Zero-point energy of ⁸⁸Sr¹³⁰Te from local energies

The ¹Σ⁺ state of ⁸⁸Sr¹³⁰Te, not rotating, is modelled in cm⁻¹ on the whole line by

H = −0.463 d²/dx² + V, V = 21700y² + 300y³ + 400y⁴, y = 1 − e⁻ˣ < 1.

Here x = 1.2(r − 2.858) for a bond length r in Å, and the reduced mass 52.428 u gives the kinetic coefficient K = 0.463. V was fitted to CCSD(T)/def2-TZVPP energies from 2.56 to 3.18 Å (rms error 3 cm⁻¹ about its unrounded minimum) and made to keep a single well outside that range; the rounded numbers define H.

Enclose the lowest eigenvalue E₀, and test the spectroscopic formulas for ⁸⁸Sr¹³⁰Te against it. All claims are about this model, not about experiment.

Bounds, including any figure marked "at least", are rounded outwards (lower ones down, upper ones up). Slacks and percentages come from the printed numbers.

Expanding, V = 21700(x² − 0.9862x³ + 0.581x⁴ + …). Perturbation theory then gives levels Y₀₀ + ωₑ(v + ½) − ωₑxₑ(v + ½)², with ωₑ = 2√(0.463·21700) = 200.47044670, ωₑxₑ = 0.44076270 and Dunham's constant Y₀₀ = 0.00238099.

A Morse curve D(y − η)² has levels (2v + 1)√(KD)(1 − η) − K(v + ½)². With D = 21643.7 and η = 0, V minus that curve is about 56.3y² + 300y³ + 400y⁴, which is at least 0 (lowest at y = 0.000). So

E₀ ≥ √(0.463·21643.7) − 0.463/4 ≥ 99.98.

For A = d/dx + W(y), H = K A†A + U with U = V − KW² + K(1 − y)dW/dy, so E₀ ≥ min U. A linear W repeats the Morse comparison. A term wy² in W would cancel the 300y³ at w ≈ 1.50, and keeps U bounded below for |w| < √(400/0.463) = 29.4. Take

W = −0.49309 + 216.496y + 1.496y²,
U ≈ 100.12508 + 1.17×10⁻⁵ y − 1.752y² + 0.08896y³ + 399y⁴.

U has minima 100.12314 at y = −0.047 and 100.12316 at y = 0.047, so E₀ ≥ 100.1231. That removes 97% of the Morse bound's slack. It is still 0.0043 under the best upper bound below, 100.1274038. In an uncertified grid solution the discarded K⟨A†A⟩ accounts for under 10⁻⁵ cm⁻¹, and the rest is the mean of U above the bound.

From above, take φ = exp(−216.01x − 216.5e⁻ˣ). Integrating by parts, 433⟨yⁿ⁺¹⟩ = (0.98 − n)⟨yⁿ⟩ + n⟨yⁿ⁻¹⟩, so ⟨y⟩ = 0.002263, ⟨y²⟩ = 0.00230936428, ⟨y³⟩ = 5.0139×10⁻⁶ and ⟨y⁴⟩ = 1.5977×10⁻⁵. The kinetic energy is 0.463·216.01/2, and

E₀ ≤ ⟨H⟩ ≈ 50.0063150 + 50.1132049 + 0.0015042 + 0.0063907, at most 100.127415.

The local energy Hφ/φ ≈ 100.128 − 2.005y − 1.852y² + 300y³ + 400y⁴ has variance σ² = 0.0064699. Also V ≥ 21650(y + 6×10⁻⁵)² − 0.1, which puts E₁ above 299.2. Temple's inequality, E₀ ≥ ⟨H⟩ − σ²/(E₁ − ⟨H⟩), then lowers ⟨H⟩ by 0.0064699/(299.2 − 100.127415) ≈ 0.0000325, to E₀ ≥ 100.127382.

Now multiply φ by a polynomial F(y). Any positive ψ gives Barta's bound E₀ ≥ min Hψ/ψ, which is the factorization with W = −ψ′/ψ; a linear program chooses F for it. Temple's bound uses the F of lowest energy (Ritz's). Each slack is the distance below 100.1274038, relative to the anharmonic shift |E₀ − ωₑ/2| = 0.108.

degree ≤ | Barta | slack | Temple | slack | Ritz (upper) | time
0 | 87.32 | 11900% | 100.127382 | 0.020% | 100.127415 | 300 ms
2 | 100.02 | 99% | 100.127382 | 0.020% | 100.127415 | 400 ms
4 | 100.1199 | 6.9% | 100.1274037 | 9.3×10⁻⁵% | 100.1274038 | 400 ms
6 | 100.12727 | 0.12% | 100.1274037 | 9.3×10⁻⁵% | 100.1274038 | 700 ms
8 | 100.1274022 | 0.0015% | 100.1274037 | 9.3×10⁻⁵% | 100.1274038 | 1.4 s

Barta's certificate for degree ≤ 6 is F = 1 + 0.0031323y + 0.001175y² − 0.4952y³ − 0.875y⁴ − 0.639y⁵ + 1.01y⁶. Its local energy dips to 100.127277 at y = −0.092, 100.127272 at y = −0.006 and 100.127272 at y = 0.076, while φ has an rms width of 0.048 in y. Sturm's theorem shows that neither F nor (H − 100.12727)(Fφ)/φ has a root with y ≤ 1.

Barta's bound passes Temple's for φ alone at degree 8. For ⁸⁸Sr¹³⁰Te the best enclosure is 100.1274037 ≤ E₀ ≤ 100.1274038 cm⁻¹. Hence ωₑ/2 = 100.235 is too high by at least 0.10, ωₑ/2 − ωₑxₑ/4 = 100.12503 is too low by at least 0.0023 and ωₑ/2 − ωₑxₑ/4 + Y₀₀ = 100.12741367 is too high by at least 9.8×10⁻⁶.

Gaps and ratios use the printed bounds unless stated. Intermediate decimals and uncertified values are each rounded from full precision, but the tested formulas use the printed constants. The final lower bound is the table's at degree 4, and the worked certificates are lower rungs.